Sums of squares for the gap of a qubit chain with a matrix-product ground state

On an infinite chain with the states |0⟩, |1⟩, Ω has amplitudes ⋯A(s₁)A(s₂)⋯, where
A(0) = [[2,1], [2,0]]
A(1) = [[2,2], [1,1]]
In H = Σhᵢ, each h projects 3 adjacent sites on the kernel of their density matrix in Ω. Bound the bulk gap Δ.

All bounds are rounded outwards (lower ones down, upper ones up). The percentage width comes from the printed bounds, as does the percentage after “at least”, which is rounded down.

The entries of A(s₁)A(s₂)A(s₃) give the 3-site states that occur in Ω:
(1,1): 16|000⟩ + 14|001⟩ + 20|010⟩ + 15|011⟩ + 20|100⟩ + 18|101⟩ + 24|110⟩ + 18|111⟩
(1,2): 6|000⟩ + 14|001⟩ + 5|010⟩ + 15|011⟩ + 8|100⟩ + 18|101⟩ + 6|110⟩ + 18|111⟩
(2,1): 12|000⟩ + 10|001⟩ + 16|010⟩ + 12|011⟩ + 10|100⟩ + 9|101⟩ + 12|110⟩ + 9|111⟩
(2,2): 4|000⟩ + 10|001⟩ + 4|010⟩ + 12|011⟩ + 4|100⟩ + 9|101⟩ + 3|110⟩ + 9|111⟩
They span 4 of 8 dimensions. Products of length 3 span all 2×2 matrices and 4 sites have exactly 4 zero-energy states. So on any longer stretch those differ only by their end indices, and Ω is the infinite chain's only one. The range of h is the orthogonal complement, spanned by these orthogonal vectors (squared norms in brackets):
φ₁ = |101⟩ − |111⟩ (2)
φ₂ = 3|001⟩ − 2|011⟩ − 3|100⟩ + 2|110⟩ (26)
φ₃ = 9|000⟩ − 3|001⟩ − 6|010⟩ + 2|011⟩ − 3|100⟩ + 2|110⟩ (143)
φ₄ = 54|000⟩ + 81|001⟩ − 36|010⟩ − 54|011⟩ + 81|100⟩ − 22|101⟩ − 54|110⟩ − 22|111⟩ (24134)

The transfer map E(X) = ΣA(s)XA(s)ᵀ is [[8,6,6,5], [6,2,4,2], [6,4,2,2], [5,1,1,1]] on X₁₁,X₁₂,X₂₁,X₂₂. From (x + 2)(x³ − 15x² − 39x + 26) = 0 its top eigenvalue is λ = 17.18, with left eigenvector L = [[1,0.5770], [0.5770,0.4516]] and right R = [[1,0.6052], [0.6052,0.3838]]. The next in modulus is −2.735, so the correlation length is 0.544.

Upper bound. Superpose, with phases zˣ = e^(ikx), the states in which site x has B in place of A, where B(0) = 2e₂₁, B(1) = 3e₂₁ in matrix units eᵢⱼ. A term of H feels only the copies with B under it, and each φ with N ≠ 0 contributes (from unrounded λ, L and R, here and below):
φ | N = ⟨φ|BAA + zABA + z²AAB⟩ | tr(N†LNR)/‖φ‖²
φ₁ | (−4z−12z²)e₁₁ − 4ze₁₂ + (−3−2z−6z²)e₂₁ + (−3−2z)e₂₂ | 162.015 + 155.199 cos k + 46.3915 cos 2k
φ₄ | (−440z−1320z²)e₁₁ − 440ze₁₂ + (−330−220z−660z²)e₂₁ + (−330−220z)e₂₂ | 162.458 + 155.623 cos k + 46.5184 cos 2k
The sum 324.47 + 310.82 cos k + 92.910 cos 2k, over λ³tr(LR) = 9494.0, is the energy per site: 0.01122 at k = π. Less their component 0.390 along Ω, copies 0,1,2,3 sites apart overlap by 0.0304, 0.00821, 0.00283, −0.000828, and the Fourier sum of all overlaps is the squared norm per site, 0.02173. So Δ ≤ 0.517. The single mode Σₓe^(ikx)(Oₓ − ⟨O⟩)Ω with O = |0⟩⟨0| and k = π gives 0.524. Optimizing B on 1, 2, 3, 4, 5, 6 sites (4, 8, 16, 32, 64, 128 parameters, 0.08 s) gives Δ ≤ 0.516198, 0.516175, 0.516166, 0.516166, 0.516166, 0.516166 at k = π.

A short certificate, checked exactly, is M = 0.5{h₁,h₂} + 0.5{h₂,h₃} + {h₁,h₃} + 0.1h₁ + 0.3h₂ + 0.13h₃ ≥ 0, with h² = h. The anticommutators have total weight 1 at each distance up to 2, as in H², and farther terms commute and have products ≥ 0. So the translates of M add up to at most H² − 0.47H, and Δ ≥ 0.47.

Lower bounds. Let εₘ be the least nonzero level of m consecutive terms with open ends. Terms more than 2 apart commute, so their products are ≥ 0, and ‖h‖ ≤ 1. Squaring the block and adding its translates, as Knabe did, then gives Δ ≥ (mεₘ − 2²)/(m − 2), which no length below makes positive. More flexibly, a semidefinite program makes Σᵢⱼhᵢhⱼ/(m − |i − j|) − γΣhᵢ/m + Y⊗1 − 1⊗Y ≥ 0 on the block, where Y acts on the excited states of m − 1 terms, within each class of strings that they connect. Over all translates Y cancels and only distant products are missing, so H² ≥ γH and Δ ≥ γ.
m | largest matrix | εₘ ≥ | unknowns in Y | γ | seconds
3 | 32 | 0.5986 | 78 | 0.5114 | 0.02
4 | 64 | 0.5708 | 406 | 0.516065 | 0.1
5 | 128 | 0.5551 | 1830 | 0.516129 | 2
6 | 256 | 0.5455 | – | not run | 0.04
7 | 512 | 0.5391 | – | not run | 0.2

What mattered at m = 5. Each version of that inequality is limited by a worst block state (uncertified), whose products at distance 0, 1, … add up to about the best γ, in units of its energy. With Y = 0 it has 9, 26, 30, 26, 9% of its energy on successive terms, whereas Y forces equal shares.
version | products by distance | γ
Y = 0 | 1.000, −0.591, 0.048, 0.0001, ≈0 | 0.457
no products beyond distance 2 | 1.000, −0.529, 0.045 | 0.51601
full | 1.000, −0.529, 0.045, ≈0, ≈0 | 0.516129

So 0.516129 ≤ Δ ≤ 0.516166, a width of 0.0072% of the upper bound. The level ε₇ exceeds Δ by at least 4.4%. A ring of 14 sites has gap 0.516165 (uncertified).